Bazley against Temple for (π⁻, μ⁻, ¹²C)

With rounded mass ratios and Coulomb forces alone, (π⁻, μ⁻, ¹²C) has masses 4/3, 1 and 106 and charges −1, −1 and 6. In the 3D continuum (ħ = 1),
H = 3p₁²/8 + p₂²/2 + p₃²/212 + 1/r₁₂ − 6/r₁₃ − 6/r₂₃.
E is the bottom of the spectrum at zero total momentum.

Final and intermediate bounds are rounded outwards (lower ones down, upper ones up), with the masses around a fixed centre rounded up. Gaps come from the printed bounds.

1. Bazley's projection. Since p₃² = (p₁ + p₂)² = p₁²/3 − p₂²/2 + (3/2)((2/3)p₁ + p₂)², the kinetic energy is at least that of masses 1.33 and 1.01 around a fixed centre. Without 1/r₁₂ the ground state is exp(−7.98r₁₃ − 6.06r₂₃), at −23.94 − 18.18 = −42.12, and the next level is 13.635 higher. That alone gives E ≥ −42.12. The bare ground state has ⟨r₁₂⟩ = 3/15.96 + 3/12.12 − (3·7.98² + 7·7.98·6.06 + 3·6.06²)/(2·14.04³) ≤ 0.3200, so by Cauchy–Schwarz 1/r₁₂ is at least 1/0.3200 times its projector. That lifts this one state and leaves the next level where it is.
E ≥ −42.12 + min(1/0.3200, 13.635) = −38.995. It also shows that H's second level is at least −28.485.

2. Unscreened exponents. For ψ = exp(−7.9r₁₃ − 5.94r₂₃),
Hψ/ψ = −43996751/1060000 − 1/(2120r₁₃) − 21/(5300r₂₃) + 1/r₁₂ − (23463/53000)·cos θ, with θ the angle at 3.
1/r₁₃ has mean and standard deviation 7.9, and 1/r₂₃ has 5.94; cos θ has mean 0 and variance 1/3. These are independent. Particle 2's cloud has the potential 1/r − (5.94 + 1/r)e^(−11.88r), and ⟨1/r₁₂²⟩ = ∫k dk/((1 + k²/249.64)(1 + k²/141.1344))².
⟨1/r₁₂⟩ = 7.9·5.94·(7.9² + 3·7.9·5.94 + 5.94²)/13.84³ ≈ 4.221258
⟨1/r₁₂²⟩ = 2·46.926²·97.6936/27.1264² − 8·46.926⁴·ln(7.9/5.94)/27.1264³ ≈ 30.53325, so Var(1/r₁₂) ≈ 12.714
⟨1/(r₁₂r₁₃)⟩ = 7.9²·5.94·19.78/13.84² ≈ 38.28201, so their covariance is about 4.9341
⟨1/(r₁₂r₂₃)⟩ = 5.94²·7.9·21.74/13.84² ≈ 31.63642, so their covariance is about 6.5621
⟨cos θ/r₁₂⟩ = 46.926²/13.84³ ≈ 0.83065
H's mean is −43996751/1060000 − (1/2120)·7.9 − (21/5300)·5.94 + 4.221258, between −37.313 and −37.312, so E ≤ −37.312. Its variance, about ((1/2120)·7.9)² + ((21/5300)·5.94)² + (23463/53000)²/3 + 12.714 − (1/1060)·4.9341 − (21/2650)·6.5621 − (23463/26500)·0.83065, is at most 11.99.
Temple's inequality, mean − variance/(second level − mean), gives E ≥ −37.313 − 11.99/(37.312 − 28.485) ≥ −38.672.

3. Screened exponents. For ψ = exp(−7.6r₁₃ − 5.5r₂₃),
Hψ/ψ = −788643/21200 − 121/(530r₁₃) − 95/(212r₂₃) + 1/r₁₂ − (209/530)·cos θ.
1/r₁₃ has mean and standard deviation 7.6, and 1/r₂₃ has 5.5.
⟨1/r₁₂⟩ = 7.6·5.5·(7.6² + 3·7.6·5.5 + 5.5²)/13.1³ ≈ 3.968050
⟨1/r₁₂²⟩ = 2·41.8²·88.01/27.51² − 8·41.8⁴·ln(7.6/5.5)/27.51³ ≈ 27.01050, so Var(1/r₁₂) ≈ 11.265
⟨1/(r₁₂r₁₃)⟩ = 7.6²·5.5·18.6/13.1² ≈ 34.43184, so their covariance is about 4.2747
⟨1/(r₁₂r₂₃)⟩ = 5.5²·7.6·20.7/13.1² ≈ 27.73108, so their covariance is about 5.9068
⟨cos θ/r₁₂⟩ = 41.8²/13.1³ ≈ 0.77721
H's mean is −788643/21200 − (121/530)·7.6 − (95/212)·5.5 + 3.968050, between −37.432 and −37.431, so E ≤ −37.431. Its variance, about ((121/530)·7.6)² + ((95/212)·5.5)² + (209/530)²/3 + 11.265 − (121/265)·4.2747 − (95/106)·5.9068 − (209/265)·0.77721, is at most 12.55.
Temple's inequality gives E ≥ −37.432 − 12.55/(37.431 − 28.485) ≥ −38.835.

4. Retuned exponents, aimed at Temple's bound. For ψ = exp(−7.8r₁₃ − 5.8r₂₃),
Hψ/ψ = −84971/2120 − 81/(1060r₁₃) − 77/(530r₂₃) + 1/r₁₂ − (1131/2650)·cos θ.
1/r₁₃ has mean and standard deviation 7.8, and 1/r₂₃ has 5.8.
⟨1/r₁₂⟩ = 7.8·5.8·(7.8² + 3·7.8·5.8 + 5.8²)/13.6³ ≈ 4.14010
⟨1/r₁₂²⟩ = 2·45.24²·94.48/27.2² − 8·45.24⁴·ln(7.8/5.8)/27.2³ ≈ 29.3797, so Var(1/r₁₂) ≈ 12.239
⟨1/(r₁₂r₁₃)⟩ = 7.8²·5.8·19.4/13.6² ≈ 37.0119, so their covariance is about 4.7191
⟨1/(r₁₂r₂₃)⟩ = 5.8²·7.8·21.4/13.6² ≈ 30.3589, so their covariance is about 6.3463
⟨cos θ/r₁₂⟩ = 45.24²/13.6³ ≈ 0.81363
H's mean is −84971/2120 − (81/1060)·7.8 − (77/530)·5.8 + 4.14010, between −37.380 and −37.379, so E ≤ −37.379. Its variance, about ((81/1060)·7.8)² + ((77/530)·5.8)² + (1131/2650)²/3 + 12.239 − (81/530)·4.7191 − (77/265)·6.3463 − (1131/1325)·0.81363, is at most 10.11.
Temple's inequality gives E ≥ −37.380 − 10.11/(37.379 − 28.485) ≥ −38.517.

Result: −38.517 ≤ E ≤ −37.431. Relative to the trial state's total binding, 37.431, the gaps are 12.5% (no repulsion), 4.2% (Bazley), 3.3% (Temple, unscreened exponents), 3.8% (Temple, screened exponents) and 2.9% (Temple, retuned exponents). A large basis gives −37.487 (uncertified), 1.03 above the lower bound and 0.056 below the upper. By Eckart's inequality, the ground state's weight in exp(−7.6r₁₃ − 5.5r₂₃) is at least (37.431 − 28.485)/(38.517 − 28.485) ≥ 0.89.